Four electrons in a triple well, in one dimension

Four electrons (ħ = m = 1) move in the continuum on the whole line, in the potential v(x) = −6.5/cosh²((x + 2.75)/0.75) − 6/cosh²((x − 0.25)/0.75) − 6.5/cosh²((x − 2.75)/0.75). They have the softened Coulomb repulsion w(r) = 2/√(r² + 0.25). E is the lowest singlet, and E′ the lowest triplet.

Bounds, including those on v, orbital energies and Onsager's cost, are rounded outwards (lower ones down, upper ones up). Gaps and the percentage recovered come from the printed numbers.

Cutting the line at ±8 with Neumann conditions can only lower E, and v ≥ −0.001 outside. With one, two, three or four electrons out there, their repulsion dropped and the rest bounded as below, the energy is at least −11.372 − 0.001 = −11.373, −8.706 − 2 × 0.001 = −8.708, −4.560 − 3 × 0.001 = −4.563 or −4 × 0.001 = −0.004. So a lower bound for |x| < 8 holds on the whole line, up to −11.373.

Inside the cuts, orbitals 1 to 7 have energies of at least −4.560, −4.515, −4.167, −1.743, −1.460, −1.009, −0.101. Dropping w gives E ≥ −2 × 4.560 − 2 × 4.515 = −18.150.

Onsager: w is positive definite, so the four electrons with countercharges 1.2, 0.9 and 1.2 at −2.75, 0.25 and 2.75 have energy ≥ 0, self-terms included. In place of their repulsion, v gains 1.2w(|x + 2.75|) + 0.9w(|x − 0.25|) + 1.2w(|x − 2.75|), at a cost of ½(4 + 1.2² + 0.9² + 1.2²)w(0) + 1.08w(2.5) + 1.08w(3) + 1.44w(5.5) ≤ 17.459. The new levels inside the cuts give E ≥ 2 × 0.440 + 2 × 0.474 − 17.459 = −15.631, recovering 40% of w's effect (about 6.27).

A preliminary trial state gives E ≤ −11.85. Bazley's inequality w ≥ P[P(w + c)⁻¹P]⁻¹P − c holds for any projection P and shift c > 0. If P keeps the orbital products with energy under the cutoff −11.85 + 6c, all others stay at or above −11.85, and a finite matrix gives the bound. Projected singly, the pairs in the orbitals (1,1,2,2), even or odd under exchange, would trade means for harmonic means:
pair | number | ⟨w⟩ | 1/⟨1/(w + 0.15)⟩ − 0.15
(1,1) even | 1 | 2.999 | 2.677
(1,2) odd | 3 | 0.373 − 0.001 ≈ 0.372 | 0.367
(1,2) even | 1 | 0.373 + 0.001 ≈ 0.374 | 0.368
(2,2) even | 1 | 3.060 | 2.809
First order is about −18.150 + 2.999 + 3 × 0.372 + 0.374 + 3.060 ≈ −10.601. The cutoff −10.95 keeps 141 singlets and gives −11.939. The best trial state's main configurations in the first eight orbitals have these uncertified weights.
orbitals | energy | in that matrix's lowest state | in the best trial state
(1,2,2,3) | −4.560 − 2 × 4.515 − 4.167 = −17.757 | 0.9130 | 0.9066
(1,1,2,2) | −2 × 4.560 − 2 × 4.515 = −18.150 | 0.0460 | 0.0451
(2,2,3,3) | −2 × 4.515 − 2 × 4.167 = −17.364 | 0.0182 | 0.0179
(1,2,3,7) | −4.560 − 4.515 − 4.167 − 0.101 = −13.343 | 0.0036 | 0.0055
(1,3,5,5) | −4.560 − 4.167 − 2 × 1.460 = −11.647 | 0.0023 | 0.0035
(2,2,3,4) | −2 × 4.515 − 4.167 − 1.743 = −14.940 | 0.0034 | 0.0032
(1,2,3,5) | −4.560 − 4.515 − 4.167 − 1.460 = −14.702 | 0.0026 | 0.0024
all others | – | 0.0109 | 0.0158

Rayleigh–Ritz with walls at ±8 gives upper bounds, and gaps are relative to w's effect, 6.27.
c | cutoff | Neumann states | lower | upper | gap | time
0.15 | −10.95 | 141 | −11.939 | −11.861 | 1.2% | 0.10 s
0.5 | −8.85 | 376 | −11.916 | −11.870 | 0.73% | 0.21 s
1 | −5.85 | 1138 | −11.897 | −11.876 | 0.33% | 1.1 s
At the fixed cutoff −8.85, c = 0.025 gives −11.928, c = 0.25 gives −11.921, c = 0.5 gives −11.916 and c = 0.55 gives only the omitted states' −8.85 − 6 × 0.55 = −12.15. Altogether −11.897 ≤ E ≤ −11.876.

The same method encloses the other state.
state | bound without w (inside the cuts) | main orbitals and weight | lower | upper | minus E
lowest triplet | −17.802 | (1,2,2,3), 97% | −11.893 | −11.872 | [−0.017, 0.025]

Other repulsions give:
w | E | E′ − E (≥ 0 by Lieb–Mattis)
0.2/√(r² + 0.25) | [−17.4006, −17.3988] | [0.21138, 0.21409]
0.5/√(r² + 0.25) | [−16.335, −16.322] | [0.0445, 0.0661]
1/√(r² + 0.25) | [−14.810, −14.792] | [0, 0.030]
3/√(r² + 0.25) | [−10.45, −9.04] | [0, 1.41]